Is there a gap in a qutrit chain with the moves 01 ↔ 10, 02 ↔ 11 and 12 ↔ 21?

Each site of an infinite chain has the states |0⟩, |1⟩, |2⟩, and H = Σhᵢ, where hᵢ acts on 2 consecutive sites as P₁ + P₂ + P₃ + P₄, with orthogonal projectors on
P₁: |01⟩ − 3|10⟩
P₂: 2|02⟩ − |11⟩
P₃: 3|12⟩ − 2|21⟩
P₄: the span of |20⟩, |22⟩
Bound Δ, the infimum of the positive spectrum over all finite defects and domain walls between zero-energy states.

All bounds are rounded outwards (lower ones down, upper ones up). The percentage width comes from the printed bounds, as does the percentage after “at least”, which is rounded down.

The moves conserve the count N(1) + 2N(2). Up to period 3, the repeating pattern on which no term acts is 0.

Upper bounds. H maps a finite defect in such patterns only to other shapes and positions of it, and any positive level among these is at least Δ (z is the Bloch phase per step, tried at ±1). A search of hundreds of defects for low levels gave this example:
- …000 1 000… only hops, in steps of 1. On it 10H = 10 − 3z − 3z⁻¹. At z = 1 this is 2/5.

On 3 sites, h₁+h₂ splits the strings on which it acts into connected classes:
001 010 100: [[1,−3,0], [−3,10,−3], [0,−3,9]]/10, eigenvalues 0, 7/10, 13/10
002 011 020 101 110: [[8,−4,0,0,0], [−4,3,0,−3,0], [0,0,18,0,−4], [0,−3,0,10,−3], [0,0,−4,−3,11]]/10, characteristic polynomial (x − 1)(2500x⁴ − 10000x³ + 12275x² − 4550x + 4), eigenvalues 0.000881, 0.697, 1, 1.30, …
012 021 102 111: [[103,−60,−39,0], [−60,144,0,−52], [−39,0,221,−52], [0,−52,−52,52]]/130, characteristic polynomial 3250x⁴ − 13000x³ + 16005x² − 6010x + 196, eigenvalues 0.0360, 0.618, 1.38, 1.96
022 112 121 202 211: [[117,−26,0,0,0], [−26,58,−30,0,0], [0,−30,65,0,−30], [0,0,0,117,−26], [0,0,−30,−26,33]]/65, characteristic polynomial (x − 2)(4225x⁴ − 16900x³ + 21070x² − 8340x + 521), eigenvalues 0.0763, 0.600, 1.40, 1.92, …
120 201 210: [[220,0,−60], [0,143,−39], [−60,−39,157]]/130, characteristic polynomial (x − 2)(130x² − 260x + 121), eigenvalues 0.737, 1.26, 2
122 212 221: [[22,−6,0], [−6,13,−6], [0,−6,17]]/13, eigenvalues 7/13, 19/13, 2
200: 1
220 (and 1 more with this spectrum): 2

A short certificate, checked exactly, is M = 0.55{h₁,h₂} + 0.4{h₂,h₃} + 0.05{h₃,h₄} + {h₁,h₃} + {h₁,h₄} + ΣᵢΣ_P aᵢ(P) Pᵢ ≥ 0, where h = ΣP:
projector | a₁, a₂, a₃, a₄ | 1 − Σa
P₁ | 0.1, 0.35, 0.23, 0.02 | 0.3
P₂ | −0.2, 0.3, 0.4, 0.2 | 0.3
P₃ | −0.1, 0.58, 0.2, 0.02 | 0.3
P₄ | 0.15, 0.45, 0.05, 0.05 | 0.3
The anticommutators have total weight 1 at each distance up to 3, as in H², and farther terms commute and have products ≥ 0. So the translates of M add up to at most H² − 0.3H, and Δ ≥ 0.3.

Lower bounds. Let εₘ be the least nonzero level of m consecutive terms with open ends. Terms more than 1 apart commute, so their products are ≥ 0, and ‖h‖ ≤ 1. Squaring the block and adding its translates, as Knabe did, then gives Δ ≥ (mεₘ − 1)/(m − 1), which no length below makes positive. More flexibly, a semidefinite program makes Σᵢⱼhᵢhⱼ/(m − |i − j|) − γΣhᵢ/m + Y⊗1 − 1⊗Y ≥ 0 on the block, where Y acts on the excited states of m − 1 terms, within each class of strings that they connect. Over all translates Y cancels and only distant products are missing, so H² ≥ γH and Δ ≥ γ.
m | largest matrix | εₘ ≥ | in the class of | unknowns in Y | γ | seconds
2 | 5 | 0.000881 | 002 | 5 | fails (≈ −0.87) | 0.02
3 | 12 | 0.000886 | 0002 | 58 | 0.311 | 0.05
4 | 30 | 0.000886 | 00002 | 376 | 0.399999 | 0.1
5 | 76 | 0.000886 | 000002 | – | not run | 0.03
6 | 196 | 0.000886 | 0000002 | – | not run | 0.1

What mattered at m = 4. Each version of that inequality is limited by a worst block state (uncertified), whose products at distance 0, 1, … add up to about the best γ, in units of its energy. With Y = 0 it has ≈0, 1, 50, 49% of its energy on successive terms, whereas Y forces equal shares.
version | % of its energy in the leading parts of h | products by distance | γ
Y = 0 | P₂: 49, P₄: 40, P₁: 11 | 1.000, −1.336, 0.006, 0.0001 | none
no products beyond distance 1 | P₂: 33, P₄: 25, P₁: 22, P₃: 20 | 1.0000, −0.9192 | 0.0808
full | P₁: 100 | 1.000, −0.600, ≈0, ≈0 | 0.399999

So 0.399999 ≤ Δ ≤ 2/5, a width of under 0.001% of the upper bound. The level ε₆ ≤ 0.000887, with ≈0, ≈0, ≈0, 1, 50, 49% of its energy on successive terms, lies at least 99% below Δ: the ends put it inside the bulk gap.